Barta bounds for the odd (0,1) level of charges 3 and 2 in a plane at R = 3

An electron in ℝ² has H = −½Δ − 3/r_A − 2/r_B in atomic units, with A and B fixed 3 apart. With ξ = (r_A+r_B)/3 and η = (r_B−r_A)/3, the odd (0,1) state is y f(ξ)g(η), y being the coordinate across the axis, where f has no node and g has one node. We enclose its energy E without any integral.

Bounds are rounded outwards (lower ones down, upper ones up). Gaps come from the printed bounds.

For E = −(2/9)p², 2r_Ar_B(H−E) acts on fg as the sum of
X = −(ξ²−1)∂² − 3ξ∂ + p²(ξ²−1) − 15ξ and Y = −(1−η²)∂² + 3η∂ + p²(1−η²) − 3η.
X's lowest eigenvalue α and Y's second β grow with p and cancel at this level, so α + β ≥ 0 at some p proves E ≥ −(2/9)p². Barta's inequality, applied between the nodes, keeps them within the ranges of Xf/f and Yg/g for trial functions with the right numbers of nodes. These ratios have poles unless Xf and Yg vanish at the nodes.

From below, take p = 2.95, t = (ξ−1)/(ξ+1) in [0,1), and f = (ξ+1)^(1.05) e^(−2.95ξ)h(t). Then Xf/f has the term (5.9×2.55 − 15)ξ ≥ 0.045, and the rest is −7.77 − 1.628t − [t(1−t)²h″ + (1.5 − 11.7t − 1.6t²)h′]/h. Put h = exp(∫v dt) with v = 0.13. That makes the rest
−7.965 − 0.123t + 0.242t² − 0.017t³,
whose turning and end values are −7.965 at t = 0, −7.981 at 0.26 and −7.864 at 1. Adding the ξ term's 0.045, α ≥ −7.94.
Put g = (η−0.55)exp(∫v dη) with v = ℓ + (η−0.55)(1.45 − 0.08η), where ℓ ≈ 1.183 has the least degree that makes Yg vanish at 0.55. Then Yg/g = 8.703 − 3η − 8.703η² − (1−η²)(1.642 + 0.991η + 2.170η² − 0.239η³ + 0.006η⁴) + 3η(0.385 + 1.494η − 0.08η²) − (−1.401 − 2.526η − 2.9η² + 0.16η³), the last bracket coming from differentiating the factor (η−0.55). That is
8.461 − 0.310η − 1.848η² + 0.830η³ + 2.164η⁴ − 0.239η⁵ + 0.006η⁶,
whose turning and end values are 8.502 at η = −1, 8.044 at −0.73, 8.474 at −0.08, 8.051 at 0.59 and 9.065 at 1. So β ≥ 8.04, α + β ≥ 0.1, and E ≥ −(2/9)(2.95)² ≥ −1.934. Here and below, coefficients are shown rounded, but each step and value uses the exact ones.

From above, take p = 2.87, and f = (ξ+1)^(1.11) e^(−2.87ξ)h(t). Then Xf/f has the term (5.74×2.61 − 15)ξ ≤ −0.0186, and the rest is −8.036 − 1.787t − [t(1−t)²h″ + (1.5 − 11.26t − 1.72t²)h′]/h. Put h = exp(∫v dt) with v = 0.14. That makes the rest
−8.246 − 0.230t + 0.28t² − 0.020t³,
whose turning and end values are −8.246 at t = 0, −8.295 at 0.43 and −8.216 at 1. Adding the ξ term's −0.0186, α ≤ −8.23.
Put g = (η−0.49)exp(∫v dη) with v = ℓ + (η−0.49)(1.45 + 0.12η), where ℓ ≈ 0.967 has the least degree that makes Yg vanish at 0.49. Then Yg/g = 8.237 − 3η − 8.237η² − (1−η²)(1.457 + 0.954η + 1.997η² + 0.334η³ + 0.014η⁴) + 3η(0.257 + 1.391η + 0.12η²) − (−1.048 − 1.694η − 2.9η² − 0.24η³)
= 7.828 − 1.490η − 1.703η² + 1.220η³ + 1.983η⁴ + 0.334η⁵ + 0.014η⁶,
whose turning and end values are 8.057 at η = −1, 8.006 at −0.85, 8.120 at −0.40, 6.864 at 0.62 and 8.186 at 1. So β ≤ 8.19, α + β ≤ −0.04, and E ≤ −(2/9)(2.87)² ≤ −1.830.

At p = 2.95, α's floor −7.94 becomes −9.36 without the coefficient 0.13. At p = 2.95, β's floor 8.04 becomes 7.46 with the node 0.55 at 0.5, 7.81 with the node 0.55 at 0.6, 1.75 without the coefficient 1.45 and 7.95 without the coefficient −0.08. Without (ξ+1)^(1.05), Xf/f would fall like −6.15ξ and give no bound.

Tuning p, the nodes and the polynomials in the two exponents, of the listed degrees in t and η, gives these bounds on E. It starts from a fit to the finite-difference results below. The slack is how far the floors lie under α and β at the true p.
degrees | lower | upper | gap/(−E) | slack under α, β | time
0, 1 | −3.77 | −1.43 | 124% | 1, 5 | 40 ms
0, 2 | −2.12 | −1.81 | 16% | 1, 0.2 | 60 ms
1, 3 | −1.913 | −1.856 | 3.0% | 0.002, 0.2 | 0.1 s
1, 4 | −1.8852 | −1.8761 | 0.48% | 0.002, 0.02 | 0.1 s
2, 5 | −1.8849 | −1.8800 | 0.26% | 0.0002, 0.02 | 0.1 s
3, 7 | −1.88189 | −1.88148 | 0.022% | <10⁻⁶, 0.001 | 0.1 s
4, 9 | −1.881738 | −1.881701 | 0.0020% | <10⁻⁶, 0.0001 | 0.2 s

Finite differences, uncertified, give E ≈ −1.88172 and α = −β ≈ −8.104, with g vanishing at η ≈ 0.530.